A renormalized lower bound for the spin-1 Heisenberg chain with single-ion anisotropy

Each site n ∈ ℤ has a spin Sₙ of length 1 (ħ = 1), and

H = Σₙ [Sₙ·Sₙ₊₁ + 0.25 (Sᶻₙ)²].

Bound the ground-state energy per site, e, by consistent marginals that a matrix-product tensor compresses.

Bounds are rounded outwards (lower ones down, upper ones up). Gaps come from the printed numbers.

Turning every second spin by π about y makes the summand −SˣₙSˣₙ₊₁ + SʸₙSʸₙ₊₁ − SᶻₙSᶻₙ₊₁ + 0.25 (Sᶻₙ)², and all below is in that frame. Take the matrix-product state with A(+) = [[−5, −4], [−4, −2]], A(0) = [[7, 0], [0, −4]] and A(−) = [[−5, 4], [4, −2]]. On the entries 11, 12, 22 of a symmetric M, its transfer map M → ΣAMAᵀ is [[99, 0, 32], [0, 24, 0], [32, 0, 24]], with leading eigenvalue (123 + √9721)/2 ≈ 110.80. Contracting with the fixed point [[0.731, 0], [0, 0.269]] (shown rounded) on both sides gives ⟨SˣₙSˣₙ₊₁⟩ = 0.7078, ⟨SʸₙSʸₙ₊₁⟩ = −0.3296, ⟨SᶻₙSᶻₙ₊₁⟩ = 0.3022 and ⟨(Sᶻₙ)²⟩ = 0.5934, so e ≤ −1.191. Bond dimension χ = 48 gives e ≤ −1.242. The best product state found has −0.879, which puts the correlation energy at about 0.363. Gaps to −1.242, in brackets below, are fractions of that.

Minimizing the energy over density matrices of a window whose left and right marginals agree gives e ≥ −1.839 on 2 sites (164%), −1.345 on 3 (28%), −1.341 on 4 (27%) and −1.280 on 5 (10%), the last in 1 s.

Beyond four sites, keep only ω = (1⊗W⊗1)ρ(1⊗W⊗1)ᵀ, of side 9χ², where W sends the inner spins to the product of their matrices: ++ → [[41, 28], [28, 20]], +0 → [[−35, 16], [−28, 8]], +− → [[9, −12], [12, −12]], 0+ → [[−35, −28], [16, 8]], 00 → [[49, 0], [0, 16]], 0− → [[−35, 28], [−16, 8]], −+ → [[9, 12], [−12, −12]], −0 → [[−35, −16], [28, 8]], −− → [[41, −28], [−28, 20]], and so on. If R and L multiply in one more spin's matrix on the right and on the left, the next length's ω′ ⪰ 0 has tr_right ω′ = (1⊗R)ω(1⊗R)ᵀ and tr_left ω′ = (L⊗1)ω(L⊗1)ᵀ. The state is also averaged over the rotation by π about z and the rotation by π about x, which the four-site ρ must respect. The true state meets all these conditions whatever the tensor, so each entry below is a lower bound on e. A column ends when it stalls, closes the gap or grows costly.

sites | side of ρ | the tensor above | a χ = 3 tensor with energy −1.217
6 | 729 | −1.280 (10%), 0.1 s | −1.279 (10%), 1 s
8 | 6561 | −1.271 (8.0%), 0.2 s | −1.264 (6.1%), 3 s
12 | 3¹² | −1.270 (7.7%), 0.4 s | −1.258 (4.4%), 6 s
16 | 3¹⁶ | −1.270 (7.7%), 0.5 s | −1.258 (4.4%), 11 s
24 | 3²⁴ | not run | −1.258 (4.4%), 21 s

Compression leaves a gap of 0.016 at best in this table, 2.4 times smaller than the 0.038 of five full sites. A random χ = 2 tensor gives −1.304 (17%) on 12 sites. Altogether −1.258 ≤ e ≤ −1.242. The lower bound comes from the table's entry for 24 sites and χ = 3, and the upper from the state with χ = 48, by separate certificates that are not printed.

uncertified mean, in the turned frame | optimum on 24 sites, χ = 3 | a trial state of large χ
SˣₙSˣₙ₊₁ | 0.5237 | 0.5062
SʸₙSʸₙ₊₁ | −0.4977 | −0.5062
SᶻₙSᶻₙ₊₁ | 0.3866 | 0.3814
(Sᶻₙ)² | 0.6037 | 0.6038